Which orbitals give the best lower bound from a few operators: two Si–H σ bonds of silirane with its Si–H9 bond stretched to 2.00 Å

Silirane (C₂H₆Si, SMILES C1C[SiH2]1, with its heavy atoms numbered from the left), with its Si–H9 bond stretched from 1.45 to 2.00 Å. Bond lengths in Å: Si–H8 1.45. We keep 4 electrons in 4 atom-centred combinations of RHF/cc-pVDZ orbitals, and freeze the other 28. They are 1 = sp(Si→H8), 2 = s(H8), 3 = sp(Si→H9), 4 = s(H9).

Let a_p and b_p remove an up and a down electron from orbital p, and E_pq = a_p†a_q + b_p†b_q. Then H = Σ h_pq E_pq + ½ Σ (pq|rs) (E_pq E_rs − δ_qr E_ps) is defined by these rounded integrals, with h_pq = h_qp and (pq|rs) = (qp|rs) = (rs|pq). Any others are set to zero. That can drop small repulsion integrals, apart from their mean field, which we add to h. With that and the rounding, this H is only a model of the active space. Energies are in millihartree.
h11 = −1266, h22 = −1357, h33 = −1268, h44 = −1213, h12 = −332, h13 = −156, h14 = 14, h23 = 24, h24 = −16, h34 = −162
(11|11) = 491, (11|22) = 407, (11|33) = 367, (11|44) = 228, (22|22) = 788, (22|33) = 268, (22|44) = 179, (33|33) = 471, (33|44) = 331, (44|44) = 685
(12|12) = 14, (13|13) = 35, (14|14) = 3, (23|23) = 6, (34|34) = 9
(11|12) = 25, (11|13) = 20, (11|14) = 5, (11|23) = −8, (11|34) = −11, (22|12) = 17, (22|13) = 10, (22|14) = 5, (22|23) = −27, (22|24) = −4, (22|34) = −10, (33|12) = −6, (33|13) = 23, (33|14) = −5, (33|23) = 11, (33|34) = 10, (44|12) = −7, (44|13) = 12, (44|14) = −11, (44|23) = 9, (44|34) = 2
(12|13) = 2, (12|23) = −3, (12|34) = −2, (13|14) = −5, (13|23) = −5, (13|34) = 2, (14|34) = −2, (23|34) = 2

E₀ is the lowest energy of this finite-basis H for 4 electrons with total spin 0. ⟨H⟩ is linear in the moments γ_pq = ⟨E_pq⟩ and Γ(pq|rs) = ⟨E_pq E_rs⟩ − δ_qr γ_ps, the spin-free one- and two-electron reduced density matrices (RDMs). As H is real, we can take the state to be real, with γ_pq = γ_qp and Γ(pq|rs) = Γ(rs|pq) = Γ(qp|sr). Minimizing ⟨H⟩ over all values of the moments that meet a chosen set of necessary conditions is a semidefinite program, and gives a lower bound (the variational 2-RDM method, or bootstrap).

Our operators are the excitations E_pq, the triplet excitations M_pq = √6 b_p†a_q, the singlet pairs S_pq = b_q a_p + b_p a_q, the triplet pairs T_pq = √6 a_q a_p, the hole pairs S† and T†, and c_p = √2 a_p and c†. The square roots only clear fractions. Averaging a state over all directions of its spin leaves γ and Γ unchanged, so we always do so, for trial states too. Then γ and Γ determine the averages of our operators' products. Normal ordering gives
⟨E_pq†E_rs⟩ = δ_pr γ_qs + Γ(qp|rs)
⟨M_pq†M_rs⟩ = 3δ_pr γ_qs − Γ(qp|rs) − 2Γ(qs|rp)

The N-representability conditions that we impose are:
- Sum rules, two for the number of electrons and one for the total spin: Σ γ_pp = 4, Σ_r Γ(pq|rr) = 3γ_pq and Σ_r Γ(pr|rq) = 0.
- Box bounds: 0 ≤ γ_pp ≤ 2, 0 ≤ Γ(pp|qq) ≤ 4, and any other γ is within ±1 and Γ within ±2.
- ⟨A†A⟩ ≥ 0 for each single operator A above.
- The square O†O has ⟨O†O⟩ ≥ 0 for every real combination O of the operators in a chosen basis, so that their moment matrix ⟨A†B⟩ is positive semidefinite. It has a block for each type of operator, and the constant 1 counts as type E. Complete blocks give the P (S, T), Q (S†, T†) and G (E, M) conditions.

This H is small enough to diagonalize, so we do that first. To make a trial state, we take the main kets of the exact lowest state, and optimize and round their amplitudes. This trial state, which we don't normalize, gives an upper bound. In its kets, pq creates the singlet pair a_p†b_q† + a_q†b_p†, and pp creates a_p†b_p†.
ψ = 100|12 34⟩ + 93|22 34⟩ + 80|12 44⟩ + 75|11 34⟩ + 72|22 44⟩ + 62|11 44⟩ + 62|12 33⟩ + 60|22 33⟩ + 45|11 33⟩ − 15|11 24⟩ − 13|24 33⟩ + 12|14 22⟩ + 10|23 44⟩ − 7|14 33⟩ − 6|11 23⟩ + 5|13 22⟩ + 5|13 44⟩
Its energy is U ≈ −4130.447, and its correlation energy, counted from the determinant of its most occupied natural orbitals, is 32. The orbitals hold 0.91, 1.09, 0.92 and 1.08 electrons. By the gap we mean U minus the lower bound, and by a gain or loss a rise or fall of the lower bound. We also solve with complete blocks beforehand, and use that bound and E₀ to judge our progress and decide when to stop.

We start with these operators in the basis:
Complete blocks: S, S†, T, T†
The bound is then −4140.49.

A complete block is the same condition in any orbitals, but a few operators are not, and nor are the box bounds. We add up to 13 operators in these orbitals, and then start again in localized orbitals that span the same space. To set that budget, we made a first run in each set of orbitals, not shown here. Each could go past 13 operators while its gap was still large, but had to stop once it had 25 or more. They added 13 and 15 respectively. We took the smallest number, but at least 13. At each step we look for single operators or small groups that would rule out the current minimizer, and shortlist them, mainly by cheap estimates that use ψ. We try each candidate by solving again, and keep the one that raises the bound most per operator. Those that we show or work through are picked afterwards: the winner, and a sample that favours large gains and violations. Choices are made before rounding, and ties or very near ties are broken arbitrarily. Gains, losses and computed bounds follow from the rounded gaps, so a very small gain or loss shows as zero. Moments, matrix entries, weights and other diagnostics are each rounded from unrounded values, so they can disagree in the last digits, or show as zero when small. Numbers are computed in floating point unless they are called proved. Proved bounds are rounded outwards, and the windows between them come from the printed numbers, as do percentages. By the minimizer we mean the optimal moments, taken near their analytic centre if they aren't unique.

The dual solution is a certificate: it writes ⟨H⟩ as the bound plus nonnegative terms, such as weighted squares. A term's slack is its value in ψ, so the slacks add up to the gap and show where the bound, or ψ, falls short. In a tight certificate, an operator's square can therefore have a large weight only if the operator nearly annihilates ψ. A certificate's split into squares isn't unique, so squares that we quote in different places can come from different splits. If a square averages to −v at the minimizer, forcing it up to zero should raise the bound by about kv²/2, where k is its stiffness. A new operator often gains more than that, since it allows other squares too. One extra solve gives the stiffness of every square: 1/k = gᵀ(∇²Φ)⁻¹g, where g is the gradient of that average with respect to the independent moments, and Φ = −μ Σ log det is the interior-point solver's barrier, summed over the blocks and scalar inequalities, at the central path's point with μ = gap/200.

Step 1. The gap is 10.04. We try 22 candidates, and show 8.
Terms with most slack, taking at most one from each block: the square of S22† + 0.85 S12† − 0.83 S23† − 0.72 S13† + … with weight 60 has 1.7; the square of T24 + 0.95 T13 − 0.88 T14 − 0.79 T23 + … with weight 5.6 has 1.4; the square of T13† + 0.95 T24† + 0.88 T23† + 0.79 T14† + … with weight 5.6 has 1.4.
(a) The minimizer has Γ(22|33) = 1.18 (1.00 in ψ). For A = E22, B = E21 and C = E33,
⟨A†A⟩ = γ22 + Γ(22|22) = 1.55
⟨A†B⟩ = γ12 + Γ(12|22) = 1.499, ⟨B†B⟩ = γ11 + Γ(12|21) = 1.53
⟨A†C⟩ = Γ(22|33) = 1.18, ⟨B†C⟩ = Γ(12|33) = 0.86, ⟨C†C⟩ = γ33 + Γ(33|33) = 1.17
So O = A − 0.7B − 0.5C has ⟨O†O⟩ = −0.084, against 0.12 in ψ.
Adding E21, E22 and E33 would give the enlarged matrix the lowest eigenvalue −0.049, whose eigenvector's square has stiffness 1800, which suggests a gain of 2.2. They gain 2.40.
(b) The minimizer has Γ(23|32) = −0.654 (−0.50 in ψ; coefficient 6 in ⟨H⟩, counting every term with this moment), γ33 = 0.916, Γ(13|31) = −0.263 and Γ(13|32) = −0.423. For O = E23 + 0.6 E13,
⟨O†O⟩ = [γ33 + Γ(23|32)] + 0.36[γ33 + Γ(13|31)] + 1.2Γ(13|32) = 0.2620 + 0.2351 − 0.5076 = −0.0105, against 0.068 in ψ.
Adding E13 and E23 would give eigenvalue −0.0085 and stiffness 7600, so we expect 0.27. They gain 0.35.
Gains from other candidates: E11, E43 and E44 → 1.03; M11 and M12 → 0.80; M11, M12 and M34 → 1.05; M11 and M21 → 1.06; M11 and M22 → 0.28; M33 and M44 → 0.28.
We keep E21, E22 and E33. The operator E22 − 1.1 E21 takes an electron from the antibonding combination of s(H8) and sp(Si→H8), φ2 − 1.1φ1 (where φ_p is orbital p), which holds only 0.02 electrons. So its square averages to only 0.059 in ψ, against 1.6 for E22 alone. The new certificate has E22 in the square of E22 − 0.79 E21 − 0.33 E33, with weight 46.

Step 2. The gap is 7.64. We try 23 candidates, and show 7.
(a) The minimizer has Γ(33|44) = 0.673 (0.664 in ψ) and Γ(34|44) = 0.526 (0.523 in ψ; coefficient 4 in ⟨H⟩). For A = M34, B = M44 and C = M14,
⟨A†A⟩ = 3γ44 − 2Γ(33|44) − Γ(34|43) = 1.243
⟨A†B⟩ = −3Γ(34|44) = −1.579, ⟨B†B⟩ = 3γ44 − 3Γ(44|44) = 1.983
⟨A†C⟩ = −2Γ(13|44) − Γ(14|43) = −0.22, ⟨B†C⟩ = −3Γ(14|44) = −0.04, ⟨C†C⟩ = 3γ44 − 2Γ(11|44) − Γ(14|41) = 1.66
So O = A + 0.8B + 0.1C has ⟨O†O⟩ = −0.048, against 0.0038 in ψ.
Adding M14, M34 and M44 would give eigenvalue −0.032 and stiffness 6800, so we expect 3.5. They gain 2.56.
(b) The minimizer has Γ(11|22) = 0.64 (0.59 in ψ) and Γ(22|22) = 0.47 (0.50 in ψ). For A = E11, B = E22, C = E21 and D = E12,
⟨A†A⟩ = γ11 + Γ(11|11) = 1.222
⟨A†B⟩ = Γ(11|22) = 0.6363, ⟨B†B⟩ = γ22 + Γ(22|22) = 1.551
⟨A†C⟩ = Γ(11|12) = 0.430, ⟨B†C⟩ = γ12 + Γ(12|22) = 1.502, ⟨C†C⟩ = γ11 + Γ(12|21) = 1.527
⟨A†D⟩ = γ12 + Γ(11|12) = 1.395, ⟨B†D⟩ = Γ(12|22) = 0.537, ⟨C†D⟩ = Γ(12|12) = 0.366, ⟨D†D⟩ = γ22 + Γ(12|21) = 1.694
So O = A − B + 0.9C − 0.7D has ⟨O†O⟩ = −0.025, against 0.0081 in ψ.
Adding E11 and E12 would give eigenvalue −0.043 and stiffness 5800, so we expect 5.4. They gain 4.91, and separately they gain 0.20 and 0.08.
Gains from other candidates: E11, E12 and E43 → 5.11; E12 and E43 → 1.45; E34 → 0.72; E34, E43 and E44 → 4.30; M11 and M21 → 1.21.
We keep E11 and E12. The operator E12 − 1.1 E11 takes an electron from the antibonding combination of s(H8) and sp(Si→H8), φ2 − 1.1φ1, which holds only 0.02 electrons. So its square averages to only 0.066 in ψ, against 1.7 for E12 alone. The new certificate has E12 in the square of E22 − 0.87 E21 − 0.81 E11 + 0.62 E12 + …, with weight 105, and its cross terms with E12 supply −105 of the coefficient −664 of γ12 in ⟨H⟩.

Step 3. The gap is 2.728. We try 22 candidates, and show 8.
Slack in each block or other part of the certificate, leaving out any that rounds to zero: E 0.32, S 1.09, S† 1.09, T 0.11, T† 0.12.
(a) The minimizer has Γ(12|12) = 0.387 (0.401 in ψ; coefficient 14 in ⟨H⟩) and Γ(11|22) = 0.606 (0.591 in ψ). For A = M11, B = M21 and C = M12,
⟨A†A⟩ = 3γ11 − 3Γ(11|11) = 1.747
⟨A†B⟩ = −3Γ(11|12) = −1.299, ⟨B†B⟩ = 3γ11 − 2Γ(11|22) − Γ(12|21) = 0.95
⟨A†C⟩ = 3γ12 − 3Γ(11|12) = 1.611, ⟨B†C⟩ = −3Γ(12|12) = −1.161, ⟨C†C⟩ = 3γ22 − 2Γ(11|22) − Γ(12|21) = 1.47
So O = A + 0.7B − 0.5C has ⟨O†O⟩ = −0.037, against 0.0048 in ψ.
Adding M11, M12 and M21 would give eigenvalue −0.023 and stiffness 4900, so we expect 1.3. They gain 1.017.
(b) The minimizer has γ34 = 0.937 (0.932 in ψ; coefficient −324 in ⟨H⟩) and Γ(33|44) = 0.672 (0.664 in ψ). For A = E33, B = E44, C = E43 and D = E34,
⟨A†A⟩ = γ33 + Γ(33|33) = 1.181
⟨A†B⟩ = Γ(33|44) = 0.6717, ⟨B†B⟩ = γ44 + Γ(44|44) = 1.501
⟨A†C⟩ = Γ(33|34) = 0.4110, ⟨B†C⟩ = γ34 + Γ(34|44) = 1.4627, ⟨C†C⟩ = γ33 + Γ(34|43) = 1.569
⟨A†D⟩ = γ34 + Γ(33|34) = 1.3481, ⟨B†D⟩ = Γ(34|44) = 0.5256, ⟨C†D⟩ = Γ(34|34) = 0.323, ⟨D†D⟩ = γ44 + Γ(34|43) = 1.733
So O = A − B + 0.8C − 0.6D has ⟨O†O⟩ = −0.013, against 0.0066 in ψ.
Adding E34, E43 and E44 would give eigenvalue −0.027 and stiffness 890, so we expect 0.32. They gain 1.254, and separately they gain 0.030, 0.199 and 0.234.
Gains from other candidates: E34 → 0.030; E43 → 0.199; E44 → 0.234; M11 and M12 → 0.148; M11, M12 and M43 → 0.243; M33 and M43 → 0.289.
We keep E34, E43 and E44. The operator E34 − 1.1 E33 takes an electron from the antibonding combination of s(H9) and sp(Si→H9), φ4 − 1.1φ3, which holds only 0.06 electrons. So its square averages to only 0.20 in ψ, against 1.7 for E34 alone. The new certificate has E34 in the square of E44 − 0.65 E43 − 0.65 E33 + 0.52 E34 + …, with weight 107, and its cross terms with E34 supply −71 of the coefficient −324 of γ34 in ⟨H⟩.

Step 4. The gap is 1.474. We try 19 candidates, and show 5.
Terms with most slack: the square of S13 − 0.81 S23 − 0.69 S12 + 0.51 S22 + … with weight 17 has 0.44; the square of S12† + 0.91 S22† + 0.36 S11† − 0.23 S23† + … with weight 60 has 0.28; the square of E44 − 0.91 E33 − 0.85 E11 + 0.75 E22 + … with weight 54 has 0.09.
Gains from some candidates: E31, E32, E41 and E42 → 0.161; E31, E32 and E42 → 0.080; M11, M21, M33 and M43 → 0.176; M21, M22, M43 and M44 → 0.173; M21, M33 and M43 → 0.038.
A larger group can help where its members can't. So when progress is slow, we may also add many of a block's operators at once, and repeatedly drop those that the certificate needs least. Of the groups along the way that are small enough for one step (never over 14) and keep over 15% of the gain that the pruning starts with, we take the one that gains most per operator. Blocks that are hardly violated or lack fewer than four operators are left out. A dash means that the operators added gain too little to be worth pruning, or that pruning left no such group.
block | lowest eigenvalue if complete | missing operators | gain from all | group left by pruning | its gain | per operator
E | −0.014 | 9 | 0.304 | 1, E13, E14, E23, E24 | 0.184 | 0.037
M | −0.067 | 16 | 0.715 | M12, M14, M34, M44 | 0.394 | 0.099
We keep M12, M14, M34 and M44.

Step 5. The gap is 1.080. We try 18 candidates, and show 8.
Terms with most slack: the square of S12† + 0.84 S22† + 0.41 S11† − 0.2 S23† + … with weight 70 has 0.27; the square of S13 + 0.89 S22 − 0.83 S12 − 0.6 S23 + … with weight 15 has 0.18.
add | lowest eigenvector of the enlarged matrix | eigenvalue −v | eigenvector's square in ψ | k | kv²/2 | gain
E13 | 0.7 E22 − 0.5 E21 + 0.4 E12 − 0.02 E13 + … | −0.000089 | 0.00015 | 1600000 | 0.006 | 0.015
E23 | 0.6 E44 − 0.4 E33 − 0.4 E43 + 0.018 E23 + … | −0.000081 | 0.00043 | 700000 | 0.002 | 0.007
E31 | 0.6 E22 − 0.5 E21 − 0.5 E11 − 0.03 E31 + … | −0.00027 | 0.00029 | 720000 | 0.026 | 0.048
E32 | 0.6 E22 − 0.5 E21 − 0.4 E11 − 0.02 E32 + … | −0.00016 | 0.00024 | 1200000 | 0.015 | 0.031
E41 | 0.5 E22 − 0.5 E11 − 0.5 E21 + 0.04 E41 + … | −0.00060 | 0.00037 | 470000 | 0.085 | 0.102
M11 | 0.6 M34 + 0.5 M44 − 0.5 M12 + 0.4 M11 + … | −0.0021 | 0.0036 | 450 | 0.001 | 0.001
M21 | 0.6 M34 + 0.5 M44 − 0.5 M21 − 0.3 M12 + … | −0.010 | 0.0066 | 420 | 0.021 | 0.030
M24 | 0.8 M34 + 0.6 M44 − 0.2 M24 − 0.1 M14 + … | −0.0026 | 0.0046 | 2900 | 0.010 | 0.021
We keep E41, which moves an electron from sp(Si→H8) to s(H9). The new certificate has E41 in the square of E22 − 0.86 E21 − 0.82 E11 + 0.04 E41 + …, with weight 97, and its cross terms with E41 supply 8.4 of the coefficient 10 of Γ(14|22) in ⟨H⟩.

With 13 operators added, the bound is −4131.425 and the gap is 0.978.

The sum-of-squares certificate for the conditions that we chose, rounded to rational numbers and verified in exact arithmetic, proves E₀ ≥ −4131.426. These are some of its main squares:
weight | operator | slack
115 | E22 − 0.82 E21 − 0.73 E11 + 0.64 E12 + … | 0.07
107 | S44† + 0.69 S34† + 0.07 S33† − 0.06 S13† + … | 0.12
77 | S12† + 0.85 S22† + 0.4 S11† − 0.15 S23† + … | 0.23
The operator E21 − 0.9 E22 takes an electron from the antibonding combination of sp(Si→H8) and s(H8), φ1 − 0.9φ2, which holds only 0.02 electrons. So its square averages to only 0.050 in ψ, against 1.5 for E21 alone.

With the trial state, we have proved −4131.426 ≤ E₀ ≤ −4130.447, a window of 0.979, or 3.1% of ψ's correlation energy. Our earlier diagonalization gave E₀ ≈ −4130.603, so the lower bound is off by 0.823 and the upper by 0.156.

Now take localized orbitals. In terms of the first set of orbitals χ, they are:
1 = σ(Si–H8) ≈ 0.67χ1 + 0.74χ2
2 = σ(Si–H9) ≈ 0.67χ3 + 0.74χ4
3 = σ*(Si–H9) ≈ 0.74χ3 − 0.67χ4
4 = σ*(Si–H8) ≈ 0.74χ1 − 0.67χ2
The integrals are rounded afresh, so E₀ may change a little:
h11 = −1653, h22 = −1407, h33 = −1076, h44 = −968, h12 = −62, h13 = −30, h14 = 12, h23 = −45, h24 = −49, h34 = −107
(11|11) = 590, (11|22) = 240, (11|33) = 272, (11|44) = 505, (22|22) = 485, (22|33) = 441, (22|44) = 260, (33|33) = 437, (33|44) = 286, (44|44) = 477
(12|12) = 6, (13|13) = 16, (14|14) = 114, (23|23) = 122, (24|24) = 15, (34|34) = 18
(11|12) = −3, (11|13) = −23, (11|14) = −75, (11|23) = 56, (11|24) = 39, (11|34) = 18, (22|12) = 8, (22|13) = 32, (22|14) = 33, (22|23) = −58, (22|24) = −13, (22|34) = 12, (33|12) = 7, (33|13) = 24, (33|14) = 37, (33|23) = −46, (33|24) = −8, (33|34) = 6, (44|13) = −15, (44|14) = −65, (44|23) = 57, (44|24) = 28, (44|34) = 11
(12|13) = 7, (12|14) = 15, (12|23) = 13, (12|24) = 4, (12|34) = 4, (13|14) = 14, (13|23) = −3, (13|24) = 2, (13|34) = 10, (14|23) = 11, (14|24) = −8, (14|34) = −8, (23|24) = 11, (23|34) = −6, (24|34) = 12

As before, we first diagonalize H, solve with complete blocks, and make a trial state:
ψ = 200|11 22⟩ − 34|11 33⟩ − 18|22 44⟩ − 4|11 34⟩ − 3|22 34⟩ + 3|33 44⟩ − 2|11 44⟩ − 2|12 33⟩ − 2|12 44⟩ − 2|22 33⟩ − |14 23⟩
Its energy is U ≈ −4129.363, and its correlation energy, counted from its first ket, is 32. The orbitals hold 1.98, 1.94, 0.06 and 0.02 electrons.

With the same starting basis, the bound is −4137.23.

Step 1. The gap is 7.87. We try 22 candidates, and show 6.
add | eigenvector | −v | in ψ | k | kv²/2 | gain
E14, E23, E32 | 0.8 E14 + 0.5 E23 + 0.3 E32 | −0.12 | 0.063 | 760 | 5.5 | 4.24
E14, E32 | E14 + 0.2 E32 | −0.070 | 0.10 | 860 | 2.1 | 2.39
E14, E32, E41 | E14 + 0.2 E32 + 0.1 E41 | −0.092 | 0.080 | 710 | 3.0 | 4.76
M12, M21 | M12 + 0.3 M21 | −0.0069 | 0.051 | 1200 | 0.03 | 0.06
M12, M21, M23 | M12 + 0.3 M21 + 0.06 M23 | −0.0075 | 0.051 | 1200 | 0.03 | 0.08
M34, M43 | M34 + 0.3 M43 | −0.0068 | 0.050 | 1200 | 0.03 | 0.07
We keep E14, E32 and E41. To see why E14 and E41 go together, note that E14|22 44⟩ = E41|11 22⟩. These kets have amplitudes −18 and 200 in ψ, so they cancel in E14 + 0.09 E41. Its square averages to 0.00083 in ψ, against 0.017 for E14 alone. The new certificate has E41 in the square of E14 + 0.09 E41 + 0.04 E32, with weight 211, and its cross terms with E41 supply 39 of the coefficient 114 of Γ(14|14) in ⟨H⟩.

Step 2. The gap is 3.11. We try 22 candidates, and show 8.
Terms with most slack: the square of E14 + 0.09 E41 + 0.04 E32 with weight 211 has 0.6; the square of T24 − 0.61 T13 + 0.32 T14 + 0.11 T23 + … with weight 4.2 has 0.5.
(a) The minimizer has Γ(14|32) = −0.047 (0.00 in ψ; coefficient 22 in ⟨H⟩), γ22 = 1.94, γ33 = 0.063, γ44 = 0.02, Γ(14|23) = −0.08, Γ(14|41) = 0.00, Γ(23|23) = −0.34 and Γ(23|32) = −0.001. For O = E23 + 0.9 E14 + 0.2 E32,
⟨O†O⟩ = [γ33 + Γ(23|32)] + 0.81[γ44 + Γ(14|41)] + 0.04[γ22 + Γ(23|32)] + 1.8Γ(14|32) + 0.4Γ(23|23) + 0.36Γ(14|23) = 0.062 + 0.016 + 0.078 − 0.085 − 0.136 − 0.029 = −0.094, against 0.017 in ψ.
Adding E23 would give eigenvalue −0.068 and stiffness 1200, so we expect 2.8. It gains 1.37.
(b) The minimizer has Γ(24|42) = −0.0212 (−0.016 in ψ; coefficient 15 in ⟨H⟩), Γ(14|42) = −0.0064 (−0.002 in ψ; coefficient −16 in ⟨H⟩), γ44 = 0.0212 and Γ(14|41) = −0.001. For O = E24 + 0.3 E14,
⟨O†O⟩ = [γ44 + Γ(24|42)] + 0.09[γ44 + Γ(14|41)] + 0.6Γ(14|42) = 0.00000 + 0.00182 − 0.00384 = −0.00202, against 0.0021 in ψ.
Adding E24 would give eigenvalue −0.0051 and stiffness 12000, so we expect 0.16. It gains 0.19.
(c) The minimizer has Γ(12|34) = 0.05 (0.00 in ψ; coefficient 8 in ⟨H⟩). For A = M23, B = M14 and C = M32,
⟨A†A⟩ = 3γ33 − 2Γ(22|33) − Γ(23|32) = 0.181
⟨A†B⟩ = −2Γ(12|34) − Γ(14|32) = −0.055, ⟨B†B⟩ = 3γ44 − 2Γ(11|44) − Γ(14|41) = 0.06
⟨A†C⟩ = −3Γ(23|23) = 1.02, ⟨B†C⟩ = −2Γ(13|24) − Γ(14|23) = −0.03, ⟨C†C⟩ = 3γ22 − 2Γ(22|33) − Γ(23|32) = 5.80
So O = A + 0.6B − 0.2C has ⟨O†O⟩ = −0.032, against 0.024 in ψ.
Adding M14, M23 and M32 would give eigenvalue −0.027 and stiffness 480, so we expect 0.17. They gain 0.34.
Gains from other candidates: E31 → 0.28; E42 → 0.20; M11 and M33 → 0.23; M33 and M34 → 0.12; M33 and M43 → 0.12.
We keep E23, which moves an electron from σ*(Si–H9) to σ(Si–H9). Note that E23|11 33⟩ = E32|11 22⟩. These kets have amplitudes −34 and 200 in ψ, so they cancel in E23 + 0.17 E32. Its square averages to 0.0012 in ψ, against 0.057 for E23 alone. The new certificate has E23 in the square of E23 + 0.42 E14 + 0.18 E32 + 0.07 E41, with weight 35, and its cross terms with E23 supply 4.6 of the coefficient 22 of Γ(14|23) in ⟨H⟩.

Step 3. The gap is 1.738. We try 22 candidates, and show 8.
Slack by part: single operators 0.21, E 0.24, S 0.78, S† 0.32, T 0.10, T† 0.09.
Terms with most slack: the square of S44 − 0.44 S34 + 0.31 S23 + 0.27 S33 + … with weight 38 has 0.32; the square of E14 + 0.09 E41 + 0.03 E32 + … with weight 140 has 0.20.
add | eigenvector | −v | in ψ | k | kv²/2 | gain
E24, E34 | 0.9 E24 + 0.4 E34 − 0.2 E14 − 0.04 E41 + … | −0.0072 | 0.0038 | 2400 | 0.062 | 0.117
E31 | 0.8 E14 − 0.6 E23 − 0.09 E32 + 0.03 E31 + … | −0.0017 | 0.0018 | 97000 | 0.14 | 0.148
E33 | E14 − 0.1 E33 + 0.09 E41 + 0.05 E23 + … | −0.0016 | 0.0028 | 5400 | 0.007 | 0.021
E44 | E23 − 0.2 E44 + 0.2 E32 + 0.03 E41 + … | −0.0019 | 0.0032 | 4500 | 0.008 | 0.018
M11, M22 | 0.7 M11 + 0.7 M22 | −0.015 | 0.0003 | 3800 | 0.43 | 0.239
M14, M22, M41 | 0.7 M22 + 0.7 M14 − 0.06 M41 | −0.026 | 0.0017 | 270 | 0.091 | 0.077
M14, M33, M41 | 0.7 M33 − 0.7 M14 + 0.06 M41 | −0.028 | 0.0030 | 280 | 0.11 | 0.087
M33, M44 | 0.7 M33 + 0.7 M44 | −0.015 | 0.0003 | 3800 | 0.43 | 0.239
We keep E31, which moves an electron from σ(Si–H8) to σ*(Si–H9).

Step 4. The gap is 1.590. We try 23 candidates, and show 9.
add | eigenvector | −v | in ψ | k | kv²/2 | gain
E11 | E14 + 0.1 E23 + 0.09 E41 − 0.009 E11 + … | −0.00030 | 0.00091 | 250000 | 0.011 | 0.026
E12, E13, E43 | 0.9 E13 − 0.3 E12 + 0.2 E43 + 0.1 E14 + … | −0.012 | 0.0056 | 1200 | 0.086 | 0.156
E24 | E24 − 0.2 E23 + 0.05 E14 + 0.04 E31 + … | −0.0038 | 0.0037 | 6600 | 0.048 | 0.060
E42 | 0.7 E14 − 0.7 E23 − 0.1 E32 − 0.03 E42 + … | −0.0018 | 0.00072 | 110000 | 0.18 | 0.153
E44 | E23 − 0.2 E44 + 0.2 E32 + 0.03 E41 + … | −0.0025 | 0.0033 | 4000 | 0.013 | 0.025
M11, M14, M33 | 0.8 M33 − 0.6 M11 − 0.3 M14 | −0.026 | 0.0080 | 700 | 0.24 | 0.309
M11, M33 | 0.7 M11 − 0.7 M33 | −0.017 | 0.0027 | 3400 | 0.49 | 0.247
M22, M44 | 0.7 M22 − 0.7 M44 | −0.017 | 0.0027 | 3300 | 0.48 | 0.244
M33, M44 | 0.7 M33 + 0.7 M44 | −0.015 | 0.0003 | 4100 | 0.46 | 0.231
We keep E42, which moves an electron from σ(Si–H9) to σ*(Si–H8).

Step 5. The gap is 1.437. We try 22 candidates, and show 8.
add | eigenvector | −v | in ψ | k | kv²/2 | gain
E13 | 0.9 E13 + 0.4 E23 + 0.1 E14 + 0.05 E32 + … | −0.0051 | 0.0030 | 9600 | 0.12 | 0.127
E33 | E14 − 0.1 E33 + 0.09 E41 + 0.05 E23 + … | −0.0017 | 0.0020 | 4000 | 0.006 | 0.019
E44 | E23 − 0.2 E44 + 0.2 E32 + 0.04 E14 + … | −0.0017 | 0.0019 | 4200 | 0.006 | 0.017
M11, M22 | 0.7 M11 + 0.7 M22 | −0.014 | 0.0003 | 4500 | 0.44 | 0.217
M11, M33 | 0.7 M11 − 0.7 M33 | −0.017 | 0.0027 | 3700 | 0.53 | 0.253
M14, M22, M41 | 0.7 M22 + 0.7 M14 − 0.06 M41 | −0.025 | 0.0017 | 240 | 0.075 | 0.057
M14, M33, M41 | 0.7 M33 − 0.7 M14 + 0.06 M41 | −0.028 | 0.0030 | 240 | 0.094 | 0.067
M22, M44 | 0.7 M22 − 0.7 M44 | −0.016 | 0.0027 | 3700 | 0.47 | 0.246
We keep E13, which moves an electron from σ*(Si–H9) to σ(Si–H8). Since E13 puts an electron into the nearly full σ(Si–H8), it nearly annihilates ψ, and its square averages to only 0.0013 there. The new certificate has E13 in the square of E13 + 0.84 E23 + 0.44 E14 + 0.13 E32 + …, with weight 25, and its cross terms with E13 supply 22 of the coefficient 28 of Γ(13|41) in ⟨H⟩.

In tables, O combines the new operators, and perhaps some already in the basis, so that its square has a negative average at the minimizer.

Steps 6 to 10, showing only what we keep:
step | gap | add | O | ⟨O†O⟩ | in ψ | gain
6 | 1.310 | M11, M33 | M11 − M33 | −0.025 | 0.0053 | 0.225
7 | 1.085 | M14 | M33 − 0.6 M14 | −0.037 | 0.022 | 0.071
8 | 1.014 | E22 | E14 + 0.7 E23 + 0.13 E32 + 0.1 E41 − 0.02 E22 | −0.00065 | 0.0018 | 0.043
9 | 0.971 | M43 | M33 − 0.1 M14 + 0.1 M43 | −0.0010 | 0.0020 | 0.032
10 | 0.939 | M22 | M22 + 0.7 M11 | −0.0014 | 0.00053 | 0.016

With 13 operators added, the bound is −4130.286 and the gap is 0.923.

The sum-of-squares certificate for the conditions that we chose, rounded to rational numbers and verified in exact arithmetic, proves E₀ ≥ −4130.287. These are some of its main squares:
weight | operator | slack
104 | E23 + 0.17 E32 + 0.09 E13 + 0.03 E42 + … | 0.02
64 | S33 − 0.7 S23 + 0.17 S22 + 0.12 S14 + … | 0.06
61 | S22† − 0.85 S23† + 0.17 S33† − 0.16 S24† + … | 0.09

With the trial state, we have proved −4130.287 ≤ E₀ ≤ −4129.363, a window of 0.924, or 2.9% of ψ's correlation energy. Our earlier diagonalization gave E₀ ≈ −4129.518, so the lower bound is off by 0.769 and the upper by 0.155.

Each set of orbitals has its own trial state, and complete blocks would leave them gaps of 0.396 and 0.436. So to compare them, we give how far each gap is above that:
operators added, at most | atom-centred orbitals | localized orbitals
0 | 9.64 | 7.43
3 | 7.24 | 2.67
5 | 2.332 | 1.154
8 | 1.078 | 0.874
10 | 1.078 | 0.578
13 | 0.582 | 0.487